Electrons at fillings 1/9, 1/3 and 1/2 of graphene's N = 2 Landau level, with softened Coulomb repulsion

Spin-polarized electrons on the infinite plane are confined to graphene's N = 2 Landau level, with ν particles per flux quantum. Lengths are in magnetic lengths ℓ, and energies in e²/ℓ. The Coulomb law is softened over a length 1.5. The pair potential is v(r) = 1/√(r² + 2.25), with transform v̂(k) = 2π exp(−1.5k)/k. The level's form factor is F = 1 − (3/4)x + (1/16)x², with x = k². We bound ε, the least interaction energy per particle less the uniform mean field, in this projected model.

Bounds are rounded outwards: lower ones and their terms down, and upper ones (the trial states' energies) up. Gaps and percentages come from the printed numbers.

The guiding centres Rⱼ have a structure factor s = ⟨|Σⱼ exp(ik·Rⱼ)|²⟩/N ≥ 0, averaged over angles and without the mean density's peak. Write x = k² and [f] = ∫s f exp(−x/2) dx. A particle has on average aₘ = 2ν − 2(−1)ᵐ + [Lₘ] ≥ 0 partners of relative angular momentum m, with Laguerre's Lₘ(x). The statistics make aₘ = 0 for even m. With U = (1 − (3/4)x + (1/16)x²)² v̂/(4π), ε = ε₀ + [U]/2, where ε₀ = −½∫U exp(−x/2) dx = −0.18476, rounded down. Since s ≥ 0, any W ≤ U has [W] ≤ [U]. A certificate is a W whose moment the constraints bound from below. Interval arithmetic proves each inequality for all x > 0.

Those are the pair constraints. For three-fermion operators O, ⟨O†O + OO†⟩ ≥ 0 gives matrix conditions on the same unknowns. T2 is for a pair with odd m and a hole with angular momentum j about it, up to some m + j. Its diagonal is aₘ/4 + [ψ] ≥ 1, where ψ = 2(i!/(i + l)!) xˡ Lᵢ⁽ˡ⁾(x)² exp(−x/2), i = min(m, j) and l = |m − j|. T1 is for three particles, up to some total angular momentum, and starts with 3a₁ + a₃ ≥ 16 − 16/(3ν).

ν = 1/9.
W = 0.0514L₀ + 0.0377L₁ + 0.0281L₂ + 0.0207L₃ + 0.0131L₄ + 0.0078L₅ + 0.0036L₆ + 0.0015L₇ = 0.1639 − 0.2795x + 0.3323x²/2 − 0.2756x³/6 + 0.1586x⁴/24 − 0.0609x⁵/120 + 0.0141x⁶/720 − 0.0015x⁷/5040 ≤ U

x | 0.5 | 1 | 2 | 3.9 | 7 | 9.5 | 15
U | 0.1005 | 0.0109 | 0.0026 | 0.0124 | 0.0050 | 0.0004 | 0.0056
W | 0.0603 | 0.0107 | −0.0073 | 0.0120 | −0.0105 | −0.0053 | −0.2904

So [W] = 0.057 − 0.3278ν + 0.0377a₁ + 0.0207a₃ + 0.0078a₅ + 0.0015a₇, and ε ≥ −0.18476 + 0.01028 = −0.17448.

ν = 1/3.
W = 0.00218L₀ + 0.00124L₂ + 0.0014L₃ + 0.00075L₄ + 0.00023L₅ = 0.0058 − 0.01083x + 0.01224x²/2 − 0.0067x³/6 + 0.0019x⁴/24 − 0.00023x⁵/120 ≤ U

x | 0.5 | 1 | 1.6 | 4 | 6.6 | 10 | 15.2
U | 0.1005 | 0.0109 | 0.0001 | 0.0124 | 0.0062 | 0.0001 | 0.0060
W | 0.0018 | 0.0001 | 0.0001 | 0.0072 | 0.0061 | −0.0072 | 0.0044

So [W] = 0.00508 − 0.0116ν + 0.0014a₃ + 0.00023a₅, and ε ≥ −0.18476 + 0.00060 = −0.18416.

ν = 1/2. Use T2 for m = 1 and j = 1, with ψ = 2(1 − x)² exp(−x/2). The optimum with pair constraints alone violates it, with a₁/4 + [ψ] = 0.841.
W = −0.0008L₀ + 0.0014725L₁ + 0.00018L₂ + 0.00001L₄ − 0.00002L₆ + 0.00589ψ = 0.0008425 − 0.0017525x − 0.00006x²/2 + 0.00036x³/6 − 0.00029x⁴/24 + 0.00012x⁵/120 − 0.00002x⁶/720 + 0.00589ψ ≤ U

x | 0.5 | 1 | 1.7 | 4 | 7.1 | 10 | 15.4
U | 0.1005 | 0.0109 | 0.0005 | 0.0124 | 0.0048 | 0.0001 | 0.0065
W | 0.0023 | −0.0009 | 0.0005 | 0.0094 | 0.0047 | −0.0019 | 0.0030

So [W] = 0.001685 − 0.001685ν + 0.00589(a₁/4 + [ψ] − 1), and ε ≥ −0.18476 + 0.00042 = −0.18434.

Upper bounds come from Hartree–Fock states. Uniform occupation gives νε₀, and each density wave adds its direct energy less its exchange.

State | ν = 1/9 | ν = 1/3 | ν = 1/2
uniform occupation | −0.0205 | −0.0615 | −0.0923
stripes | −0.1378 (period 7.2) | −0.1655 (period 5.8) | −0.1718 (period 5.7)
triangular Wigner crystal | −0.1634 | −0.1713 | −0.1721
triangular crystal of 2-particle bubbles | −0.1186 | −0.1730 | −0.1738
triangular crystal of 3-particle bubbles | – | −0.1651 | −0.1741
triangular crystal of 4-particle bubbles | – | −0.1506 | −0.1716

Optimized lower bounds follow, first from the pair constraints up to a given m, and last with one group of them left out.

Constraints | ν = 1/9 | ν = 1/3 | ν = 1/2 | Time
s ≥ 0 alone | −0.1848 | −0.1848 | −0.1848 | –
m ≤ 1 | −0.1848 | −0.1848 | −0.1848 | 0.04 s
m ≤ 3 | −0.1841 | −0.1846 | −0.1848 | 0.07 s
m ≤ 5 | −0.1788 | −0.1842 | −0.1848 | 0.1 s
m ≤ 7 | −0.1740 | −0.1842 | −0.1847 | 0.1 s
m ≤ 11 | −0.1699 | −0.1841 | −0.1847 | 0.1 s
m ≤ 15 | −0.1692 | −0.1841 | −0.1847 | 0.2 s
m ≤ 19 | −0.1692 | −0.1841 | −0.1847 | 0.2 s
pairs and T1 to 15 | −0.1692 | −0.1841 | −0.1839 | 0.4 s
pairs and T2 to 4 | −0.1692 | −0.1841 | −0.1844 | 0.3 s
pairs and T2 to 10 | −0.1692 | −0.1835 | −0.1838 | 0.7 s
pairs and T1 to 15 and T2 to 16 | −0.1692 | −0.1826 | −0.1831 | 2.3 s
m ≤ 19 without the statistics' zeros | −0.1692 | −0.1841 | −0.1848 | –
m ≤ 19 without aₘ ≥ 0 | −0.1848 | −0.1848 | −0.1848 | –

With gaps relative to the best trial state's gain over uniform occupation:
At ν = 1/9, −0.1692 ≤ ε ≤ −0.1634 (4.1%); T1 and T2 add nothing visible to the pair constraints.
At ν = 1/3, −0.1826 ≤ ε ≤ −0.1730 (8.6%); T1 and T2 close 14% of the gap that pairs leave.
At ν = 1/2, −0.1831 ≤ ε ≤ −0.1741 (11%); T1 and T2 close 15% of the gap that pairs leave.

The first amplitudes at the relaxations' optima are uncertified, and 0 means under 0.0005. They're left out for ν = 1/2.

m | 1 | 3 | 5 | 7
pseudopotential Vₘ | 0.305 | 0.254 | 0.214 | 0.185
ν = 1/9: aₘ with pair constraints | 0 | 0 | 0 | 0
with T1 and T2 | 0 | 0 | 0 | 0
in the best trial state | 0 | 0.0007 | 0.01 | 0.06
ν = 1/3: aₘ with pair constraints | 0.85 | 0 | 0 | 5.64
with T1 and T2 | 0.84 | 0.22 | 1.28 | 1.43
in the best trial state | 1.04 | 0.38 | 1.08 | 1.63